Building the Kantorovich potential of five electrons on 10 sites of a square lattice

A finite lattice model has five electrons, at most one per site. The sites are A (0,0), B (1,0), C (0,1), D (1,1), E (0,2), F (1,2), G (1,3), H (2,3), J (2,4), K (2,5):

  A B
  C D
  E F
    G H
      J
      K

The gate-screened pair energy 200(1/r − 1/√(r² + 9)) is rounded to w = 137, 81, 45, 36, 22, 20, 17, 13, 9, 8, 5, 5 at squared distances r² = 1, 2, 4, 5, 8, 9, 10, 13, 17, 20, 26, 29. The mean occupations are ρ = A 0.3, B 0.4, C 0.55, D 0.65, E 0.65, F 0.75, G 0.65, H 0.55, J 0.35, K 0.15. A plan is a mixture of configurations (lists of occupied sites) with these means, and V is the least mean repulsion of any plan. No quantum state with these occupations has less.

The pair energies are
    B   C   D   E   F   G   H   J   K
A 137 137  81  45  36  17  13   8   5
B      81 137  36  45  20  17   9   5
C         137 137  81  36  22  13   8
D              81 137  45  36  17   9
E                 137  81  36  22  13
F                     137  81  36  17
G                         137  81  36
H                             137  45
J                                 137

Given any potential u on the sites, call a configuration's repulsion minus its sum of u its net energy. If c is the lowest of the 252 net energies, averaging gives V ≥ c + Σ u_i ρ_i. Start from the Hartree potential Σ_{j≠i} w_ij ρ_j, rounded: u = A 261, B 258, C 354, D 366, E 341, F 400, G 327, H 274, J 214, K 131. The lowest is ADEGJ, with c = 478 − 261 − 366 − 341 − 327 − 214 = −1031, so V ≥ −1031 + 1593.55 = 562.55.

If every lowest configuration has at most k electrons in a set S, but ρ(S) > k, raising u on S by δ gains δ(ρ(S) − k), until a fuller configuration ties. Each step scans many sets for an S with a large gain. It lists the configurations that are lowest, then one that ties with them soonest and its present net energy.
1. S = CDEF has ρ = 2.6 but gets 2 from ADEGJ. ADEFJ has 3 there, at 600 − 261 − 366 − 341 − 400 − 214 = −982, so δ = 49. Now u = (261, 258, 403, 415, 390, 449, 327, 274, 214, 131), c = −1129, V ≥ 591.95.
2. S = CDEFGH has ρ = 3.8 but gets 3 from ADEFJ, ADEGJ. ADEFH has 4 there, at 683 − 261 − 415 − 390 − 449 − 274 = −1106, so δ = 23. Now u = (261, 258, 426, 438, 413, 472, 350, 297, 214, 131), c = −1198, V ≥ 610.35.
3. S = BDFG has ρ = 2.45 but gets 2 from ADEFH, ADEFJ, ADEGJ. BCFGJ has 3 there, at 539 − 258 − 426 − 472 − 350 − 214 = −1181, so δ = 17. Now u = (261, 275, 426, 455, 413, 489, 367, 297, 214, 131), c = −1232, V ≥ 618.
4. S = BDEFGHJK has ρ = 4.15 but gets 4 from ADEFH, ADEFJ, ADEGJ, BCFGJ. BDEGJ has 5 there, at 529 − 275 − 455 − 413 − 367 − 214 = −1195, so δ = 37. Now u = (261, 312, 426, 492, 450, 526, 404, 334, 251, 168), c = −1380, V ≥ 623.55.
5. S = GH has ρ = 1.2 but gets at most 1 from ADEFH, ADEFJ, ADEGJ, BCFGJ, BDEGJ. ADEGH has 2 there, at 572 − 261 − 492 − 450 − 404 − 334 = −1369, so δ = 11. Now u = (261, 312, 426, 492, 450, 526, 415, 345, 251, 168), c = −1391, V ≥ 625.75.
6. S = EFG has ρ = 2.05 but gets 2 from ADEFH, ADEGH, ADEGJ, BCFGJ, BDEGJ. DEFGJ has 3 there, at 774 − 492 − 450 − 526 − 415 − 251 = −1360, so δ = 31. Now u = (261, 312, 426, 492, 481, 557, 446, 345, 251, 168), c = −1453, V ≥ 627.3.
7. S = CE has ρ = 1.2 but gets 1 from ADEFH, ADEGH, ADEGJ, BCFGJ, BDEGJ, DEFGJ. BCEFH has 2 there, at 673 − 312 − 426 − 481 − 557 − 345 = −1448, so δ = 5. Now u = (261, 312, 431, 492, 486, 557, 446, 345, 251, 168), c = −1458, V ≥ 628.3.
8. S = CDK has ρ = 1.35 but gets 1 from ADEFH, ADEGH, ADEGJ, BCEFH, BCFGJ, BDEGJ, DEFGJ. CDFGJ has 2 there, at 720 − 431 − 492 − 557 − 446 − 251 = −1457, so δ = 1. Now u = (261, 312, 432, 493, 486, 557, 446, 345, 251, 169), c = −1459, V ≥ 628.65.
9. S = ABCDK has ρ = 2.05 but gets at most 2 from ADEFH, ADEGH, ADEGJ, BCEFH, BCFGJ, BDEGJ, CDFGJ, DEFGJ. CDFGK has 3 there, at 643 − 432 − 493 − 557 − 446 − 169 = −1454, so δ = 5. Now u = (266, 317, 437, 498, 486, 557, 446, 345, 251, 174), c = −1469, V ≥ 628.9.
10. S = EFGHJK has ρ = 3.1 but gets 3 from ADEFH, ADEGH, ADEGJ, BCEFH, BCFGJ, BDEGJ, CDFGJ, CDFGK. DEFGK has 4 there, at 693 − 498 − 486 − 557 − 446 − 174 = −1468, so δ = 1. Now u = (266, 317, 437, 498, 487, 558, 447, 346, 252, 175), c = −1472, V ≥ 629.

The lowest configurations can now be mixed into ρ, and such a plan attains the bound:
probability | configuration | repulsion | sum of u
0.2 | ADEGH | 81 + 45 + 17 + 13 + 81 + 45 + 36 + 81 + 36 + 137 = 572 | 2044
0.2 | BCEFH | 81 + 36 + 45 + 17 + 137 + 81 + 22 + 137 + 36 + 81 = 673 | 2145
0.15 | BCFGJ | 81 + 45 + 20 + 9 + 81 + 36 + 13 + 137 + 36 + 81 = 539 | 2011
0.15 | CDFGJ | 137 + 81 + 36 + 13 + 137 + 45 + 17 + 137 + 36 + 81 = 720 | 2192
0.1 | ADEFH | 81 + 45 + 36 + 13 + 81 + 137 + 36 + 137 + 36 + 81 = 683 | 2155
0.05 | BDEGJ | 137 + 36 + 20 + 9 + 81 + 45 + 17 + 81 + 22 + 81 = 529 | 2001
0.05 | CDFGK | 137 + 81 + 36 + 8 + 137 + 45 + 9 + 137 + 17 + 36 = 643 | 2115
0.05 | DEFGK | 81 + 137 + 45 + 9 + 137 + 81 + 13 + 137 + 17 + 36 = 693 | 2165
0.05 | DEFHK | 81 + 137 + 36 + 9 + 137 + 36 + 13 + 81 + 17 + 45 = 592 | 2064
Hence V = 0.2·572 + 0.2·673 + 0.15·539 + 0.15·720 + 0.1·683 + 0.05·529 + 0.05·643 + 0.05·693 + 0.05·592 = 629, which is 167.64 below the mean field, Σ_{i<j} w_ij ρ_i ρ_j = 796.64. Relative to that 167.64, the gap was 40% initially, 11% after step 2, 1.9% after step 5, 0.21% after step 8 and 0.060% after step 9.

A state with this density exceeds V by its mean net energy above c. The next configurations are CDEGJ (1 above), BDEGH (3 above), BCFGK (4 above), DEFGJ (4 above), CDEGH (5 above) and BDEFH (9 above). So any state with this density, quantum or classical, whose repulsion is at most 629.1 has at least 90% of its probability on the ten lowest ones.